Quantum Max Cut on a graph with 10 vertices and 16 edges

On 10 qubits, hᵢⱼ = (1 − SWAPᵢⱼ)/2 projects on a singlet. Bound the top eigenvalue λ of Σ hᵢⱼ over the 16 edges 1–2, 1–6, 2–3, 2–6, 3–4, 3–7, 3–9, 4–5, 4–6, 5–6, 6–7, 6–8, 6–9, 6–10, 7–8, 9–10.

Bounds are rounded outwards (lower ones down, upper ones up). Percentages come from the printed bounds, and the share of λ that the matching achieves is rounded down.

Any state's score bounds λ from below. A maximum cut, {1,2,4,5,7,8,9,10} | {3,6}, misses 1–2, 4–5, 7–8, 9–10, and scores 12/2 as a product state. Singlets on the matching 1–2, 3–9, 4–5, 6–10, 7–8 leave 1/4 on the other edges, and score 5 + 11/4 = 7.75.

From above, a star of d edges has Σh ≤ (d+1)/2, so the positive parts of 2⟨h⟩ − 1 form a fractional matching. Its dual, yᵢ + yⱼ ≥ 1 with y = 1/2 on every vertex, gives λ ≤ (16 + 5)/2 = 10.5.

Squares of Hermitian operators are nonnegative, and expand by h² = h and {hᵢⱼ, hᵢₖ} = (hᵢⱼ + hᵢₖ − hⱼₖ)/2. Images are under the 24 symmetries generated by (7 9)(8 10), (4 7)(5 8) and (1 5)(2 4).
  (5 − 2(h₂,₃ + h₃,₄ + h₃,₇ + h₃,₉))² = 25 − 10(h₂,₃ + h₃,₄ + h₃,₇ + h₃,₉) − 2(h₂,₄ + h₂,₇ + h₂,₉ + h₄,₇ + h₄,₉ + h₇,₉), weight 3
  (3 − 2(h₁,₂ + h₁,₆ + h₂,₆))² = 9 − 6(h₁,₂ + h₁,₆ + h₂,₆), weight 5, 4 images
The weighted sum is ≥ 0, with constant 3×25 + 4×5×9 = 255. Dropping non-edges, each coefficient of −h should reach 30:
  1–2, 4–5, 7–8, 9–10: 5×6 = 30
  1–6, 5–6, 6–8, 6–10: 5×6 = 30
  2–3, 3–4, 3–7, 3–9: 3×10 = 30
  2–6, 4–6, 6–7, 6–9: 5×6 = 30
So λ ≤ 255/30 = 8.5.

Diagonalization certifies 8.23317 ≤ λ ≤ 8.23318. Measured from the lower end, the stars are 28% off and these squares 3.2%. At level k of a hierarchy, a semidefinite program finds the best sum of squares of degree-k polynomials in Paulis or swaps:
  Pauli level 1 (9 moments): λ ≤ 11.5001, 40% off
  swap level 1 (59 moments): λ ≤ 8.3856, 1.9% off
  Pauli level 2 (59 moments): λ ≤ 8.2830, 0.61% off
  swap level 1 plus products of two edges (132 moments, 0.4 s): λ ≤ 8.23318, <0.001% off

Uncertified ⟨h⟩ at swap level 1 (in brackets, the top eigenstate), for one edge of each symmetry class: 0.71 (0.82) on 1–2, 0.47 (0.57) on 1–6, 0.60 (0.57) on 2–3, 0.32 (0.09) on 2–6.

Total spin 5 scores 0. For each lower total spin S, the top eigenvalue, and its bound from swap level 1 with ⟨hS²⟩ = S(S+1)⟨h⟩ imposed:
  S = 4, irrep [9,1], dimension 10 − 1 = 9: x/2 ≈ 4.564, where x³ − 17x² + 85x − 120 = 0; bound 4.565
  S = 3, irrep [8,2], dimension 45 − 10 = 35: 7.061; bound 7.067
  S = 2, irrep [7,3], dimension 120 − 45 = 75: 7.588; bound 7.768
  S = 1, irrep [6,4], dimension 210 − 120 = 90: 8.065; bound 8.362
  S = 0, irrep [5,5], dimension 252 − 210 = 42: x/2 ≈ 8.233, where x⁴ − 44x³ + 693x² − 4604x + 10840 = 0; bound 8.324
Only S = 0 and 1 have bounds reaching λ.

By the printed squares alone, the matching achieves 7.75/8.5 ≥ 91.1% of λ.